Squares of spin sums for a Heisenberg magnet on a graph of seven sites and eleven bonds

Site i has spin sᵢ and spin vector Sᵢ (ħ = 1). Enclose the lowest eigenvalue E₀ of
  (a) H = S₁·S₂ + S₁·S₃ + S₂·S₄ + S₂·S₅ + S₃·S₄ + S₃·S₅ + S₃·S₆ + S₃·S₇ + S₅·S₆ + S₅·S₇ + S₆·S₇, with spin 3/2 on sites 1, 3, 4 and 5; 5/2 on sites 2, 6 and 7
  (b) H = 2S₁·S₂ + S₁·S₃ + 2S₂·S₄ + S₂·S₅ + S₃·S₄ + S₃·S₅ + 2S₃·S₆ + 2S₃·S₇ + 2S₅·S₆ + 2S₅·S₇ + S₆·S₇, with all spins 2
  (c) H = S₁·S₂ + S₁·S₃ + S₂·S₄ + S₂·S₅ + S₃·S₄ + S₃·S₅ + S₃·S₆ + S₃·S₇ + S₅·S₆ + S₅·S₇ + S₆·S₇, with spin 7/2 on sites 1, 2, 4 and 5; 1 on sites 3, 6 and 7

Bounds are rounded outwards (lower ones down, upper ones up). Percentages come from the rounded numbers as printed, and those for product states are rounded up.

(a) Each Sᵢ² is a number, so any diagonal may be added to the matrix of couplings. The diagonal (5/2, 2, 3, 5/2, 5/2, 1, 1) makes it positive semidefinite:
  2H + (5/2)S₁² + 2S₂² + 3S₃² + (5/2)S₄² + (5/2)S₅² + S₆² + S₇² = (1/10)(5S₁ + 2S₂ + 2S₃)² + (1/10)(2S₂ + 2S₃ + 5S₄)² + (1/30)(6S₂ − 4S₃ + 5S₅)² + (S₃ + S₅ + S₆ + S₇)² + (2/3)(S₃ + S₅)².
So E₀ ≥ −[(5/2)·(15/4) + 2·(35/4) + 3·(15/4) + (5/2)·(15/4) + (5/2)·(15/4) + 35/4 + 35/4]/2 = −595/16 = −37.1875. Not every square can vanish:
  (5S₁ + 2S₂ + 2S₃)² ≥ 87/4. With A = S₁ and B = S₂ + S₃ it equals 10(A + B)² + 15A² − 6B², which is least when A + B, A and B have the spins 3/2, 3/2 and 3.
  (2S₂ + 2S₃ + 5S₄)² ≥ 87/4. With A = S₂ + S₃ and B = S₄ it equals 10(A + B)² − 6A² + 15B², which is least when the spins are 3/2, 3 and 3/2.
This adds [(1/10)·(87/4) + (1/10)·(87/4)]/2, and E₀ ≥ −35.0125.

For an upper bound, take coherent spins in a plane, with sites 1 to 7 at 0°, 180°, 180°, 0°, 0°, 120°, 300°. Each bond gives its coupling times sᵢsⱼ times a cosine. Leaving out any zeros, ⟨H⟩ = (15/4)·(−1) + (9/4)·(−1) + (15/4)·(−1) + (15/4)·(−1) + (9/4)·(−1) + (9/4)·(−1) + (15/4)·(1/2) + (15/4)·(−1/2) + (15/4)·(−1/2) + (15/4)·(1/2) + (25/4)·(−1) = −97/4 = −24.25. For classical vectors of lengths sᵢ the same identity gives H ≥ −389/16, so no product state is more than 0.3% deeper.

To do better, take the state with
  S₁ + S₄ + S₅ (spin 9/2) and S₂ + S₃ (spin 4) coupled to spin 1/2 up, with scalar product −22 and ⟨S₁ᶻ⟩ = ⟨S₄ᶻ⟩ = ⟨S₅ᶻ⟩ = 11/18, ⟨S₂ᶻ⟩ = −5/6, ⟨S₃ᶻ⟩ = −1/2
  the singlet S₆·S₇ = −35/4
In a group of sites at its largest spin p, Sᵢ acts as sᵢ/p times the group's spin, and an inner bond gives sᵢsⱼ. The moments follow from a rule: if spins p and q are coupled to total spin S with Sᶻ = S, the first has the mean z component [S(S+1) + p(p+1) − q(q+1)]/(2S + 2). A bond between separate factors of the state gives ⟨Sᵢᶻ⟩⟨Sⱼᶻ⟩. This gives ⟨H⟩ = −55/12 − 11/4 − 55/12 − 55/12 − 11/4 − 11/4 − 35/4 = −123/4 = −30.75.

Hence −35.0125 ≤ E₀ ≤ −30.75, a gap of 14% of the trial energy's depth below the spectrum's mean (at 0).

(b) The diagonal (3, 4, 4, 3, 3, 3, 3) makes the couplings positive semidefinite:
  2H + 3S₁² + 4S₂² + 4S₃² + 3S₄² + 3S₅² + 3S₆² + 3S₇² = (1/3)(3S₁ + 2S₂ + S₃)² + (1/3)(2S₂ + S₃ + 3S₄)² + (1/12)(4S₂ − 4S₃ + 3S₅)² + 2(S₃ + S₅ + S₆ + S₇)² + (1/4)S₅² + (S₆ − S₇)².
So E₀ ≥ −[3·6 + 4·6 + 4·6 + 3·6 + 3·6 + 3·6 + 3·6]/2 = −69. Also
  S₅² ≥ 6, as its spin is at least 2.
  (S₆ − S₇)² ≥ 4. With A = S₆ and B = S₇ it equals −(A + B)² + 2A² + 2B², which is least when the spins are 4, 2 and 2.
This adds [(1/4)·6 + 4]/2, and E₀ ≥ −265/4 = −66.25.

For an upper bound, take coherent spins in a plane, with sites 1 to 7 at 0°, 180°, 150°, 0°, 90°, 300°, 300°. Then ⟨H⟩ = 8·(−1) + 4·(−√3/2) + 8·(−1) + 4·(−√3/2) + 4·(1/2) + 8·(−√3/2) + 8·(−√3/2) + 8·(−√3/2) + 8·(−√3/2) + 4 = −10 − 20√3 ≤ −44.6410. For classical vectors the same identity gives H ≥ −46, so no product state is more than 3.1% deeper.

To do better, take the state with
  S₂ and S₁ + S₄ (spin 4) coupled to spin 2 up, with scalar product −10 and ⟨S₁ᶻ⟩ = ⟨S₄ᶻ⟩ = 5/3, ⟨S₂ᶻ⟩ = −4/3
  S₃ + S₅ (spin 4) and S₆ + S₇ (spin 4) coupled to spin 0, with scalar product −20
This gives ⟨H⟩ = 2·(−5) + 2·(−5) + 4 + 2·(−5) + 2·(−5) + 2·(−5) + 2·(−5) + 4 = −52.

Hence −66.25 ≤ E₀ ≤ −52, a gap of 27% of the trial energy's depth below the spectrum's mean (at 0).

(c) The diagonal (4/3, 3, 20/3, 4/3, 2, 4/3, 4/3) makes the couplings positive semidefinite:
  2H + (4/3)S₁² + 3S₂² + (20/3)S₃² + (4/3)S₄² + 2S₅² + (4/3)S₆² + (4/3)S₇² = (1/12)(4S₁ + 3S₂ + 3S₃)² + (1/12)(3S₂ + 3S₃ + 4S₄)² + (1/6)(3S₂ − 3S₃ + 2S₅)² + (1/12)(6S₃ + 4S₅ + 3S₆ + 3S₇)² + (1/24)(4S₃ − 3S₆ − 3S₇)² + (1/120)(5S₆ − 3S₇)² + (2/15)S₇².
So E₀ ≥ −[(4/3)·(63/4) + 3·(63/4) + (20/3)·2 + (4/3)·(63/4) + 2·(63/4) + (4/3)·2 + (4/3)·2]/2 = −1673/24 ≥ −69.7084. Also
  (4S₁ + 3S₂ + 3S₃)² ≥ 51/4. With A = S₁ and B = S₂ + S₃ it equals 12(A + B)² + 4A² − 3B², which is least when the spins are 1, 7/2 and 9/2.
  (3S₂ + 3S₃ + 4S₄)² ≥ 51/4. With A = S₂ + S₃ and B = S₄ it equals 12(A + B)² − 3A² + 4B², which is least when the spins are 1, 9/2 and 7/2.
  (4S₃ − 3S₆ − 3S₇)² ≥ 26. With A = S₃ and B = S₆ + S₇ it equals −12(A + B)² + 28A² + 21B², which is least when the spins are 2, 1 and 1.
  (5S₆ − 3S₇)² ≥ 38. With A = S₆ and B = S₇ it equals −15(A + B)² + 40A² + 24B², which is least when the spins are 2, 1 and 1.
  S₇² ≥ 2, as its spin is at least 1.
This adds [(1/12)·(51/4) + (1/12)·(51/4) + (1/24)·26 + (1/120)·38 + (2/15)·2]/2, and E₀ ≥ −1085/16 = −67.8125.

For an upper bound, take coherent spins in a plane, with sites 1 to 7 at 0°, 180°, 180°, 0°, 0°, 180°, 180°. Then ⟨H⟩ = (49/4)·(−1) + (7/2)·(−1) + (49/4)·(−1) + (49/4)·(−1) + (7/2)·(−1) + (7/2)·(−1) + 1 + 1 + (7/2)·(−1) + (7/2)·(−1) + 1 = −205/4 = −51.25. For classical vectors the same identity gives H ≥ −413/8, so no product state is more than 0.8% deeper.

To do better, take the state with
  S₁ + S₄ + S₅ (spin 21/2) and S₂ + S₃ + S₆ + S₇ (spin 13/2) coupled to spin 4 up, with scalar product −299/4 and ⟨S₁ᶻ⟩ = ⟨S₄ᶻ⟩ = ⟨S₅ᶻ⟩ = 46/15, ⟨S₂ᶻ⟩ = −14/5, ⟨S₃ᶻ⟩ = ⟨S₆ᶻ⟩ = ⟨S₇ᶻ⟩ = −4/5
This gives ⟨H⟩ = −161/12 − 23/6 − 161/12 − 161/12 − 23/6 − 23/6 + 1 + 1 − 23/6 − 23/6 + 1 = −677/12 ≤ −56.4166.

Hence −67.8125 ≤ E₀ ≤ −56.4166, a gap of 20% of the trial energy's depth below the spectrum's mean (at 0).